One qubit and two modes with transverse and tilted coupling

With Pauli matrices X, Y, Z and untruncated oscillators a and b, in units of a's quantum,
H = 1.5Z + a†a + 1.5b†b + 0.4X(a + a†) + (X + 0.5Z)(b + b†).
Bound the ground energy E from below, by sums of squares and by constraints on the ground state's moments.

Bounds are rounded outwards (lower ones down, upper ones up). Gaps and percentages come from the printed numbers, unless stated otherwise.

H is real. A Ritz state with up to 10 quanta gives E ≤ −2.02727934, which is S ≈ 0.527 below the uncoupled level at −1.500. Dropping the squares A†A with A = 0.4X + a and 1.5A†A with A = (2/3)X + (1/3)Z + b leaves −149/150 + 1.5Z, so E ≥ −2.4934, a gap of 0.88 S.

Any other squares A†A may be dropped too, if what remains acts on the qubit alone. Letting A combine a, a†, b, b† and qubit operators of the same symmetry gives −2.0730, closing 90% of that gap. Further terms in A, the best pair first, with the runners-up in brackets:
Xb and Xb†: −2.0480, 96% closed (in their place, the pair with Zb would reach about −2.0560 and that with Za −2.0652).
Xa and Xa†: −2.0318, 99% closed (in their place, the pair with iYa would reach about −2.0326 and that with Za −2.0380).
iYa and iYa†: −2.0300, 99% closed (in their place, the pair with Za would reach about −2.0300 and that with iYb −2.0306).

Pruned and rounded, such a certificate is H = R + Σ Qᵢⱼvᵢ†vⱼ, with Q positive semidefinite and given by its lower triangle:
v = (1, X, iY, a, a†, b, b†, Xb, Xb†),
Q = [0.213; −0.032, 0.883; −0.17, −0.75, 0.837; −0.026, 0.285, −0.129, 0.976; 0.026, 0.115, −0.129, 0, 0.024; −0.183, 0.411, −0.23, −0.044, 0.018, 0.546; 0.036, 0.217, −0.23, −0.018, 0.044, 0.029, 0.089; 0.356, 0.125, −0.465, −0.014, 0.048, −0.032, 0.05, 0.84; 0.016, 0.022, −0.035, −0.048, 0.014, −0.05, 0.032, −0.029, 0.025].
Expanding reproduces H's terms with oscillators, for example:
Xa: 0.285 + 0.115 = 0.4
Xb: 0.356 + 0.016 + 0.411 + 0.217 = 1
Zb: 0.465 + 0.035 = 0.5
a†a: 0.976 + 0.024 = 1
b†b: 0.546 + 0.089 + 0.84 + 0.025 = 1.5
a: −0.026 + 0.026 = 0
b: −0.183 + 0.036 + 0.125 + 0.022 = 0
iYa: 0.129 − 0.129 = 0
iYb: 0.23 − 0.23 = 0
ab: −0.018 + 0.018 = 0
What remains is R = −2.071, so E ≥ −2.071. This short version closes 91% of the first gap.

Allowing every A that is linear in the oscillators is the same as minimizing ⟨H⟩ over moments of degree 2 with all ⟨A†A⟩ ≥ 0, and gives −2.0294. An eigenstate also has ⟨[H, O]⟩ = 0, which that optimum violates. Of the most violated cases, these four gain most, with shares from unrounded bounds:
[H, Zb] = −0.5 − iY − 1.5Zb − 0.8i(Yab + Ya†b) − 2i(Yb² + Yb†b) has the mean 0.029. Imposed alone, it closes 9.8% of what is left.
[H, Za] = −0.4iY − Za − 0.8i(Ya² + Ya†a) − 2i(Yab + Yb†a) has the mean 0.014. Imposed alone, it closes 3.0% of what is left.
[H, iYb] = 0.5X − Z + 3Xb − 1.5iYb − 0.8(Zab + Za†b) + Xb² + Xb†b − 2(Zb² + Zb†b) has the mean 0.029. Imposed alone, it closes 2.0% of what is left.
[H, iYa] = −0.4Z + 3Xa − iYa − 0.8(Za² + Za†a) + Xab + Xb†a − 2(Zab + Zb†a) has the mean 0.015. Imposed alone, it closes 1.3% of what is left.
A ground state has ⟨O†[H, O]⟩ ≥ 0 as well, since O cannot lower its energy. The cases that limit the fourth moments are
O = a²: ⟨0.8Xa†²a + 2a†²a²⟩ ≤ 0.
O = ab: ⟨Xa†b†a + 0.5Za†b†a + 0.4Xa†b†b + 2.5a†b†ab⟩ ≤ 0.
O = b²: ⟨2Xb†²b + Zb†²b + 3b†²b²⟩ ≤ 0.

In the table O runs over the products whose commutator fits the degree, and ⟨Oᵢ†[H, Oⱼ]⟩ is a positive matrix.
constraints | moments | lower bound | gap/S | time
degree 2: squares | 32 | −2.0294 | 0.0040 | 10 ms
and [H, O] | 32 | −2.0284 | 0.0021 | 10 ms
and O†[H, O] | 32 | −2.0284 | 0.0021 | 20 ms
degree 4: squares alone | 145 | −2.0294 | 0.0040 | 70 ms
and O†[H, O] for O = a², ab, b² | 145 | −2.02743 | 2.9e-4 | 80 ms
and [H, O] | 145 | −2.027339 | 1.1e-4 | 0.1 s
and O†[H, O] | 145 | −2.02727936 | 3.8e-8 | 0.1 s
Squares of degree 4 alone gain nothing, as their quartic terms cannot cancel. The solver's residuals are bounded with the ground state's ‖aᵏψ‖ ≤ 0.4ᵏ and ‖bᵏψ‖ ≤ 1, which follow from taking those powers for O. Maximizing ⟨H⟩ under the last row's constraints gives E ≤ −2.0272793 with no trial state.

With ⟨H⟩ held below the Ritz bound, the sixth row encloses these moments of the equal mixture of ground states:
moment | first row's optimum (uncertified) | proved
⟨Z⟩ | −0.850 | [−0.8530, −0.8528]
⟨Xa⟩ | −0.150 | [−0.1471, −0.1469]
⟨Xb⟩ | −0.374 | [−0.3700, −0.3698]
⟨Zb⟩ | −0.425 | [−0.4275, −0.4273]
⟨a²⟩ | 0.060 | [0.0587, 0.0589]
⟨a†a⟩ | 0.036 | [0.0355, 0.0357]
⟨b†b⟩ | 0.335 | [0.3340, 0.3343]